Bounds on the spread of a π₂ hole in NH₂CHCHCHO

C₃H₅NO is the planar all-trans zigzag NH₂–CH–CH–CH–O, numbered 1 to 5 in that order. Its chain bonds lie in the yz plane at ±30° to +y, with the even atoms towards +z, and all its angles are 120°. It has N1–C2 = 1.36, C2–C3 = 1.37, C3–C4 = 1.45, C4–O5 = 1.22, N–H = 1.01 and C–H = 1.09 Å. Ĥ is the Coulomb Hamiltonian of 6 π electrons (32 more are frozen) in 5 orbitals: π₁² π₂² π₃² of Hartree–Fock (RHF) in cc-pVDZ, and the 2 virtual π combinations closest to the STO-3G space. Its rounded integrals define a finite-basis problem, not the continuum one. Energies are in eV, with totals counted from E(RHF) = −245.817 Eh. The Fock levels are π₁ −14.58 (39% on N1), π₂ −13.43 (43% on O5), π₃ −8.62 (46% on C3), π₄ 5.59 (38% on C2) and π₅ 10.30. Percentages are uncertified weights of orbitals on atoms and, below, of vectors in excitations i → a of the RHF determinant (only the largest are listed).

ψ is the lowest of 50 ¹A′ states (in Cs). An electron is suddenly removed from π₂. Bound the probability F(t) that the ion is left less than t above ψ, from k Lanczos steps on the normalized hole state. Their diagonal and off-diagonal elements a_k and b_k are fixed by its first 2k energy moments (ψ comes from an untimed, verified diagonalization). Bounds are rounded outwards. Widths are taken from the printed bounds; other table entries, intermediate steps and diagnostics use unrounded values.

The π₂ spin orbital has occupation 0.9789, and its hole spreads over 75 ²A″ states with mean a₁ = 14.096, against Koopmans' 13.43. The variance, b₁² = 3.951², is 47% π₁ π₃ → π₄, 11% π₂² → π₄ and 11% π₂ π₃ → π₄. By Cantelli, F(10) ≤ 3.951²/(3.951² + 4.096²) < 0.483 and F(22) ≥ 7.904²/(3.951² + 7.904²) ≈ 0.800.

With a₂ = 22.944 and b₂ = 6.230, the orthonormal polynomials at t = 16 are p₁ = 1.904/3.951 = 0.4819 and p₂ = (−6.944×0.4819 − 3.951)/6.230 = −1.1713. So a line at 16 can hold at most 1/(1 + 0.4819² + 1.1713²) ≈ 0.384. It does so when the Lanczos matrix is extended to 3×3 with the diagonal element 16 − 6.230×0.4819/(−1.1713) ≈ 18.6, which gives the rounded weights 0.5633 at 11.5, 0.3840 at 16 and 0.0528 at 28.1. By the Chebyshev–Markov–Stieltjes inequalities, its weight below t, without and with that line, encloses the true one: F(16) is in [0.563, 0.948]. No gap is needed.

The chain goes on with (a, b) = (24.8, 8.6), (34.6, 10.5), …, and 32 steps take 1 ms. The table bounds F(t), and its last row the most that any cell of a fine partition of the energy axis can hold:
t | k = 1 | k = 2 | k = 4 | k = 8 | k = 16 | k = 32
10 | [0, 0.483] | [0, 0.229] | [0, 0.057] | [0, 0.017] | [0.001, 0.002] | [0.001, 0.002]
12 | [0, 0.781] | [0, 0.731] | [0, 0.722] | [0.028, 0.690] | [0.607, 0.655] | [0.650, 0.651]
13 | [0, 0.929] | [0.009, 0.908] | [0.285, 0.795] | [0.472, 0.726] | [0.650, 0.656] | [0.655, 0.656]
14 | [0, 1] | [0.193, 0.930] | [0.496, 0.831] | [0.586, 0.757] | [0.652, 0.662] | [0.655, 0.656]
15 | [0.049, 1] | [0.415, 0.940] | [0.586, 0.871] | [0.627, 0.808] | [0.652, 0.702] | [0.655, 0.656]
16 | [0.188, 1] | [0.563, 0.948] | [0.637, 0.914] | [0.653, 0.889] | [0.682, 0.854] | [0.828, 0.829]
18 | [0.493, 1] | [0.713, 0.964] | [0.729, 0.957] | [0.792, 0.943] | [0.839, 0.933] | [0.924, 0.925]
22 | [0.800, 1] | [0.825, 0.996] | [0.890, 0.975] | [0.915, 0.959] | [0.930, 0.944] | [0.934, 0.937]
any one line | ≤ 1 | ≤ 0.91 | ≤ 0.74 | ≤ 0.68 | ≤ 0.66 | ≤ 0.65

Diagonalization (uncertified) finds the main lines 0.65 at 11.84 (65% π₂ hole), 0.17 at 15.69 (55% π₃² → π₄), 0.096 at 17.78 (26% π₃² → π₅) and 0.027 at 27.15 (20% π₂² → π₄). By k = 32, at least 35% of the π₂ hole is provably outside its strongest line.

For each hole, the same bounds on F at a window's two ends bound the weight in it:
hole | occupation | a₁ | b₁ | k | heaviest Ritz line | window | weight in it
π₁ | 0.989 | 14.64 | 3.40 | 32 | 0.736 at 12.93 | 11 to 15 | [0.738, 0.739]
π₂ | 0.979 | 14.10 | 3.95 | 32 | 0.650 at 11.84 | 10 to 14 | [0.654, 0.655]
π₃ | 0.975 | 9.01 | 3.57 | 32 | 0.934 at 8.15 | 6 to 10 | [0.933, 0.934]